A one-dimensional atom ABC with contact forces

The real line holds one particle A of mass 1 and charge −1, one particle B of mass 5 and charge −1 and a fixed centre C of charge 1. H = Σpᵢ²/2mᵢ + Σgᵢⱼδ(xᵢ − xⱼ) over three pairs (ħ = 1), with the charges' products g(AB) = 1, g(AC) = −1 and g(BC) = −1. Is ABC stable, and where is the bottom E of its spectrum?

Decimal bounds, including those on the margin of stability, are rounded outwards (lower ones down, upper ones up). Percentages come from the printed bounds.

A pair of reduced mass μ has the cusp exp(−κ|x|), with κ = −μg: κ(AB) = −1 × 5/6 = −5/6, κ(AC) = 1 × 1 = 1 and κ(BC) = 1 × 5 = 5. So AC is bound at −½ × 1 × 1 = −1/2 and BC is bound at −½ × 5 × 1 = −5/2.

Share each particle's kinetic energy equally among its attractive pairs (one for A, one for B), which then have reduced masses μ(AC) = 1 and μ(BC) = 5. Dropping the AB repulsion leaves E ≥ −Σμg²/2 = −3.

Barta: E is at least the least Hψ/ψ of any positive ψ. The product ψ of the three cusps cancels every δ, and decays in each gap at the rate a = Σκ of the pairs spanning it. With vᵢ = −∂ᵢ ln ψ/mᵢ, the three orderings up to reflection have
ordering | a | v | Hψ/ψ = −Σ½mv² | probability
ABC | 1/6, 6 | −1/6, −7/6, 0 | −1/72 − 245/72 = −41/12 | 25/62
ACB | 1/6, 25/6 | −1/6, 0, 5/6 | −1/72 − 125/72 = −7/4 | 18/31
BAC | 25/6, 6 | −5/6, −11/6, 0 | −125/72 − 121/72 = −41/12 | 1/62
The least value, in ABC and BAC, proves E ≥ −41/12 ≥ −3.4167. The probabilities go as 1/Πa, and averaging gives E ≤ −911/372 ≤ −2.4489.

The v need not be a gradient. Squaring ∂ᵢ + mᵢvᵢ proves E ≥ −max Σ½mv² whenever the separation speeds of two neighbours, before and after their exchange, add up to at least −2g: −2 for AB, 2 for AC and 2 for BC. The centre C keeps v = 0. The optimum rounds to this, with v reversed and negated in mirror images.
ordering | v | Σ½mv²
ABC | −0.15, −1, 0 | 2.51125
ACB | −0.23, 0, 1 | 2.52645
BAC | −0.62, −1.77, 0 | 2.52745
In ACB, for instance, AC has 0.23 + 1.77 = 2 with CAB and CB has 1 + 1 = 2 with ABC. Hence E ≥ −2.52745.

For an upper bound, let the rate in a gap depend freely on the two groups that it separates: a = 0.056 for A–BC, 4.9 for B–AC and 5.2 for C–AB.
ordering | probability | v | Σ½mv² | contacts Σga
ABC | 0.4825 | −0.056, −1.0288, 0 | 2.648 | 0.056 − 5.2 = −5.144
ACB | 0.5120 | −0.056, 0, 0.98 | 2.403 | −0.056 − 4.9 = −4.956
BAC | 0.0055 | −0.98, −0.3, 0 | 2.446 | 4.9 − 5.2 = −0.3
The unrounded entries give E ≤ −2.4999, and sums of 3, 8 and 24 such functions give −2.5061, −2.5107 and −2.5112 (0.62 s).

Against E ≤ −2.5112, relative gaps are 19% for shared kinetic energy, 36% for Barta and 0.32% for the unrounded v, whose bound is −2.5192 (10 ms). Dropping the AB repulsion lowers that to −3.000. Uncertified, the optimum's multipliers (and the trial state) give probability 0.496 (0.505) to ACB, 0.480 (0.479) to ABC and 0.024 (0.016) to BAC, while ⟨δ⟩ is 0.15 (0.13) for AB, 0.23 (0.17) for AC and 4.95 (4.98) for BC.

Thresholds are −5/2 for A + BC, −1/2 for B + AC and 0 for C + AB. So ABC is stable, by at least 0.0112 and at most 0.0192, against A + BC.